Is the CCSD density matrix that of any state? Phosphinine (C₅H₅P) with C2–H2 and C5–H5 at 1.6 Å, (12e, 11o)

The model geometry is planar C2v, with these bond lengths in Å: C1–C2, C1–C5 1.39; C2–C3, C4–C5 1.38; C3–P, C4–P 1.73; C1–H1 1.08; C2–H2, C5–H5 1.08; C3–H3, C4–H4 1.08. Angles: C5–C1–C2 122°, C3–C2–C1 123°, H2–C2–C1 118°, H3–C3–C2 118°. From there C2–H2 and C5–H5 are set to 1.6 Å, the pieces moving rigidly. H is the Coulomb Hamiltonian of 12 electrons in the 11 natural orbitals of a ¹A₁ CASSCF/6-31G solution, with 19 inner orbitals (11 a₁, 1 b₁, 7 b₂) kept full. This finite model is defined by its integrals in double precision, and its lower bounds say nothing about the continuum.

Orbitals (C2v labels; main atomic weights):
1 (a₁): on P; P 3p 46%, P 3s 46%
2 (b₁): π(C–C, C–P); C1/C2/C5 2p 56%, C3/C4 2p 32%
3 (a₁): σ(C2–H2, C5–H5); H2/H5 1s 46%, C2/C5 2p 39%
4 (b₂): σ(C2–H2, C5–H5); H2/H5 1s 51%, C2/C5 2p 40%
5 (a₂): π(C2–C3, C4–C5); C3/C4 2p 52%, C2/C5 2p 48%
6 (b₁): π(C–C, C–P); P 3p 40%, C1 2p 31%
7 (b₁): π*(C–C, C–P); P 3p 38%, C1 2p 30%, C3/C4 2p 23%
8 (a₂): π*(C2–C3, C4–C5); C2/C5 2p 52%, C3/C4 2p 47%
9 (a₁): σ*(C2–H2, C5–H5); H2/H5 1s 54%, C2/C5 2p 29%
10 (b₂): σ*(C2–H2, C5–H5); H2/H5 1s 48%, C2/C5 2p 39%
11 (b₁): π*(C–C, C–P); C2/C5 2p 40%, C3/C4 2p 28%, C1 2p 21%

The determinant Φ with occupations |22222200000⟩ lies at −532.6767 hartree. E is H's lowest singlet eigenvalue, in millihartree (mEh) from there, and −E will be called the correlation energy. Which positivity conditions do the CCSD moments break, and does that take the CCSD energy below E?

Energy bounds are rounded outwards (lower ones down, upper ones up), and the Hartree–Fock, MP2, CCSD and CCSD(T) energies towards E. The bounds' gaps, and the percentages that follow, come from the printed numbers.

⟨H⟩ is linear in the one- and two-electron density matrices (the moments), so its minimum under conditions that every state obeys is a lower bound, here certified in interval arithmetic. The minimizing moments are called the optimum. With annihilators a, occupations n = a†a and their total N, ⟨B†B⟩ ≥ 0 for any linear combination B of monomials aa (D), a†a† (Q) or a†a (G). For aaa (T1) or a†aa (T2), the three-electron terms cancel in ⟨B†B + BB†⟩ ≥ 0. The moments are spin-invariant, and obey the sum rules ⟨X(N − 12)⟩ = ⟨XS_z⟩ = 0 for X = 1 or a†a.

Full CI (15,416 ¹A₁ functions) gives a state Ψ with the leading weights |22222200000⟩ 0.792, |22112200110⟩ 0.032, |22221111000⟩ 0.031, |22222020000⟩ 0.028, |22220202000⟩ 0.018, |21221201001⟩ 0.014. Ψ proves E ≤ −158.979 and is numerically exact, so a lower bound's gap to that is its own slack. MP2, CCSD (iterated from the CISD amplitudes) and CCSD(T) are floating-point values for the same H, on the restricted Hartree–Fock solution that Φ relaxes to. Its HOMO–LUMO gap is 0.42 hartree. In mEh from Φ, it lies at −0.072, MP2 at −95.532, CCSD at −157.546 and CCSD(T) at −158.961.

The CCSD moments are symmetrized matrix elements between its left (Λ) and right states. They obey the sum rules and give its energy, but since the two states differ, squares need not be positive. Like the optima, they are uncertified. In this selection, n with no arrow counts both spins, and S is an orbital's spin.
rounded mean of | Ψ | CCSD | DQG+T1+T2 | DQG
n₁ | 1.996 | 1.996 | 1.995 | 1.991
n₂ | 1.951 | 1.951 | 1.949 | 1.938
n₃ | 1.918 | 1.919 | 1.917 | 1.912
n₄ | 1.914 | 1.915 | 1.913 | 1.906
n₅ | 1.889 | 1.890 | 1.886 | 1.875
n₆ | 1.878 | 1.877 | 1.874 | 1.862
n₇ | 0.128 | 0.128 | 0.132 | 0.145
n₈ | 0.111 | 0.110 | 0.115 | 0.127
n₉ | 0.087 | 0.087 | 0.089 | 0.099
n₁₀ | 0.081 | 0.080 | 0.082 | 0.086
n₁₁ | 0.048 | 0.048 | 0.049 | 0.061
a†₇↑a†₇↓a₆↓a₆↑ | −0.172 | −0.177 | −0.172 | −0.173
a†₈↑a†₈↓a₅↓a₅↑ | −0.143 | −0.147 | −0.143 | −0.146
a†₉↑a†₉↓a₄↓a₄↑ | −0.102 | −0.102 | −0.103 | −0.124
S₃·S₄ | −0.028 | −0.029 | −0.028 | −0.020
S₉·S₁₀ | −0.028 | −0.029 | −0.028 | −0.019

An eigenvalue is the least value of a condition's mean square over B with coefficients of norm 1. For the CCSD moments:
condition | eigenvalue | its operator B
D | −0.00096 | 0.67 a₈↓a₇↑ − 0.67 a₈↑a₇↓ − 0.19 a₁₁↓a₈↑ + 0.19 a₁₁↑a₈↓ − 0.10 a₆↓a₅↑ + …
Q | −0.0010 | 0.70 a†₅↑a†₆↓ − 0.70 a†₅↓a†₆↑ − 0.10 a†₇↑a†₈↓ + 0.10 a†₇↓a†₈↑ + …
G | −0.00088 | 0.49 a†₅↑a₈↑ + 0.49 a†₅↓a₈↓ − 0.47 a†₆↑a₇↑ − 0.47 a†₆↓a₇↓ − 0.11 a†₄↑a₁₀↑ + …
T1 | −0.00075 | 0.66 a₈↓a₇↑a₁↑ − 0.66 a₈↑a₇↓a₁↑ − 0.22 a₁₁↑a₈↓a₁↑ + 0.22 a₁₁↓a₈↑a₁↑ + …
T2 | −0.0014 | 0.42 n₇↓a₆↑ + 0.41 n₇↑a₆↑ − 0.30 a†₈↓a₇↓a₅↑ − 0.27 a†₆↓a₇↓a₇↑ − 0.23 n₆↓a₆↑ + …

CCSD violates D, for example on orbitals 5 [π(C2–C3, C4–C5)], 6 [π(C–C, C–P)], 7 [π*(C–C, C–P)] and 8 [π*(C2–C3, C4–C5)]. Take B₁ = a₆↑a₅↑ and B₂ = a₈↑a₇↑.
rounded mean of | Ψ | CCSD
B₁†B₁ = n₅↑n₆↑ | 0.89223 | 0.88903
B₂†B₂ = n₇↑n₈↑ | 0.00900 | 0.00560
B₁†B₂ = a†₅↑a†₆↑a₈↑a₇↑ | 0.07614 | 0.07202
In the last column the cross term's size exceeds the Cauchy–Schwarz limit √(0.88903×0.00560) = 0.07056. For B = B₁ − 11B₂, ⟨B†B⟩ = 0.88903 + 121×0.00560 − 22×0.07202 = −0.01781, against 0.30615 in Ψ.

CCSD violates Q, for example on orbitals 2, 6 [π(C–C, C–P)] and 7 [π*(C–C, C–P)]. Take B₁ = a†₇↑a†₇↓, B₂ = a†₆↑a†₆↓ and B₃ = a†₂↑a†₂↓.
rounded mean of | Ψ | CCSD
B₁†B₁ = (1−n₇↑)(1−n₇↓) = 1 − n₇↑ − n₇↓ + n₇↑n₇↓ | 0.9095 | 0.9088
B₂†B₂ = (1−n₆↑)(1−n₆↓) = 1 − n₆↑ − n₆↓ + n₆↑n₆↓ | 0.0350 | 0.0349
B₃†B₃ = (1−n₂↑)(1−n₂↓) = 1 − n₂↑ − n₂↓ + n₂↑n₂↓ | 0.0068 | 0.0059
B₁†B₂ = a₇↓a₇↑a†₆↑a†₆↓ = a†₆↑a†₆↓a₇↓a₇↑ | −0.1721 | −0.1767
B₁†B₃ = a₇↓a₇↑a†₂↑a†₂↓ = a†₂↑a†₂↓a₇↓a₇↑ | −0.0379 | −0.0334
B₂†B₃ = a₆↓a₆↑a†₂↑a†₂↓ = a†₂↑a†₂↓a₆↓a₆↑ | 0.0094 | 0.0090
For B = B₁ + 6B₂ − 3B₃, the last column gives ⟨B†B⟩ = 0.9088 + 36×0.0349 + 9×0.0059 − 12×0.1767 + 6×0.0334 − 36×0.0090 = −0.0257, against 0.0545 in Ψ.

CCSD violates G, for example on orbitals 5 [π(C2–C3, C4–C5)], 6 [π(C–C, C–P)], 7 [π*(C–C, C–P)] and 8 [π*(C2–C3, C4–C5)]. Take B₁ = a†₈↑a₆↓, B₂ = a†₇↑a₅↓ and B₃ = a†₆↑a₈↓.
rounded mean of | Ψ | CCSD
B₁†B₁ = n₆↓(1−n₈↑) = n₆↓ − n₆↓n₈↑ | 0.88769 | 0.88501
B₂†B₂ = n₅↓(1−n₇↑) = n₅↓ − n₅↓n₇↑ | 0.88578 | 0.88328
B₃†B₃ = (1−n₆↑)n₈↓ = n₈↓ − n₆↑n₈↓ | 0.00444 | 0.00172
B₁†B₂ = a†₆↓a₈↑a†₇↑a₅↓ = −a†₆↓a†₇↑a₈↑a₅↓ | −0.00169 | −0.00192
B₁†B₃ = a†₆↓a₈↑a†₆↑a₈↓ = −a†₆↑a†₆↓a₈↓a₈↑ | 0.02611 | 0.02716
B₂†B₃ = a†₅↓a₇↑a†₆↑a₈↓ = a†₅↓a†₆↑a₈↓a₇↑ | −0.02396 | −0.02849
For B = B₁ − B₂ − 30B₃, the last column gives ⟨B†B⟩ = 0.88501 + 0.88328 + 900×0.00172 + 2×0.00192 − 60×0.02716 − 60×0.02849 = −0.01887, against 2.76865 in Ψ.

CCSD violates T1, for example on orbitals 1 [on P], 6 [π(C–C, C–P)] and 7, 11 [π*(C–C, C–P)]. Take B₁ = a₆↓a₆↑a₁↑, B₂ = a₇↓a₇↑a₁↑, B₃ = a₁₁↓a₇↑a₁↑ and B₄ = a₁₁↓a₁₁↑a₁↑ (braces are anticommutators).
rounded mean of | Ψ | CCSD
{B₁†, B₁} = n₁↑n₆↑n₆↓ + (1−n₁↑)(1−n₆↑)(1−n₆↓) = 1 − n₁↑ − n₆↑ − n₆↓ + n₁↑n₆↑ + n₁↑n₆↓ + n₆↑n₆↓ | 0.91058 | 0.90967
{B₂†, B₂} = n₁↑n₇↑n₇↓ + (1−n₁↑)(1−n₇↑)(1−n₇↓) | 0.03658 | 0.03621
{B₃†, B₃} = n₁↑n₇↑n₁₁↓ + (1−n₁↑)(1−n₇↑)(1−n₁₁↓) | 0.00880 | 0.00783
{B₄†, B₄} = n₁↑n₁₁↑n₁₁↓ + (1−n₁↑)(1−n₁₁↑)(1−n₁₁↓) | 0.00696 | 0.00624
{B₁†, B₂} = [n₁↑ + (1−n₁↑)]a†₆↑a†₆↓a₇↓a₇↑ = a†₆↑a†₆↓a₇↓a₇↑ | −0.17212 | −0.17666
{B₁†, B₃} = [n₁↑ + (1−n₁↑)]a†₆↑a†₆↓a₁₁↓a₇↑ = a†₆↑a†₆↓a₁₁↓a₇↑ | 0.00284 | 0.00351
{B₁†, B₄} = [n₁↑ + (1−n₁↑)]a†₆↑a†₆↓a₁₁↓a₁₁↑ = a†₆↑a†₆↓a₁₁↓a₁₁↑ | −0.02842 | −0.02470
{B₂†, B₃} = [n₁↑n₇↑ − (1−n₁↑)(1−n₇↑)]a†₇↓a₁₁↓ = −(1 − n₁↑ − n₇↑)a†₇↓a₁₁↓ | 0.00045 | 0.00046
{B₂†, B₄} = [n₁↑ + (1−n₁↑)]a†₇↑a†₇↓a₁₁↓a₁₁↑ = a†₇↑a†₇↓a₁₁↓a₁₁↑ | 0.00829 | 0.00800
{B₃†, B₄} = [n₁↑n₁₁↓ − (1−n₁↑)(1−n₁₁↓)]a†₇↑a₁₁↑ = −(1 − n₁↑ − n₁₁↓)a†₇↑a₁₁↑ | −0.00152 | −0.00152
For B = B₁ + 6B₂ − B₃ − 4B₄, the last column gives ⟨B†B + BB†⟩ = 0.90967 + 36×0.03621 + 0.00783 + 16×0.00624 − 12×0.17666 − 2×0.00351 + 8×0.02470 − 12×0.00046 − 48×0.00800 − 8×0.00152 = −0.01012, against 0.08838 in Ψ.

The lower bounds L are:
conditions | L | gap over −E | seconds
DQ | −2542.003 | 1499% | 1.0
DQG | −184.405 | 16% | 1.1
DQG+T1 | −169.582 | 6.7% | 2.9
DQG+T1+T2 | −160.439 | 0.92% | 21
Each comes with an identity ⟨H⟩ − L = a sum of squares, which holds for any moments that obey the sum rules. Split by condition, the certificates found give, in mEh:
certificate | moments | D | Q | G | T1 | T2 | rounding | ⟨H⟩ − L
DQ | Ψ | 388.310 | 1994.712 | – | – | – | 0.002 | 2383.024
DQ | CCSD | 388.303 | 1996.155 | – | – | – | −0.001 | 2384.457
DQG | Ψ | 2.421 | 4.645 | 18.358 | – | – | 0.002 | 25.426
DQG | CCSD | 2.178 | 4.434 | 20.247 | – | – | 0.000 | 26.859
DQG+T1 | Ψ | 0.411 | 0.479 | 4.163 | 5.548 | – | 0.002 | 10.603
DQG+T1 | CCSD | 0.284 | 0.421 | 5.497 | 5.834 | – | 0.000 | 12.036
DQG+T1+T2 | Ψ | 0.042 | 0.088 | 0.386 | 0.004 | 0.939 | 0.001 | 1.460
DQG+T1+T2 | CCSD | −0.013 | −0.041 | 0.828 | 0.005 | 2.116 | −0.002 | 2.893

CCSD is at least 1.433 mEh above E (about 0.90% of −E), although no state has its moments. CCSD(T) is at least 0.018 mEh above E (about 0.011% of −E). MP2 is at least 63.447 mEh above E (about 40% of −E).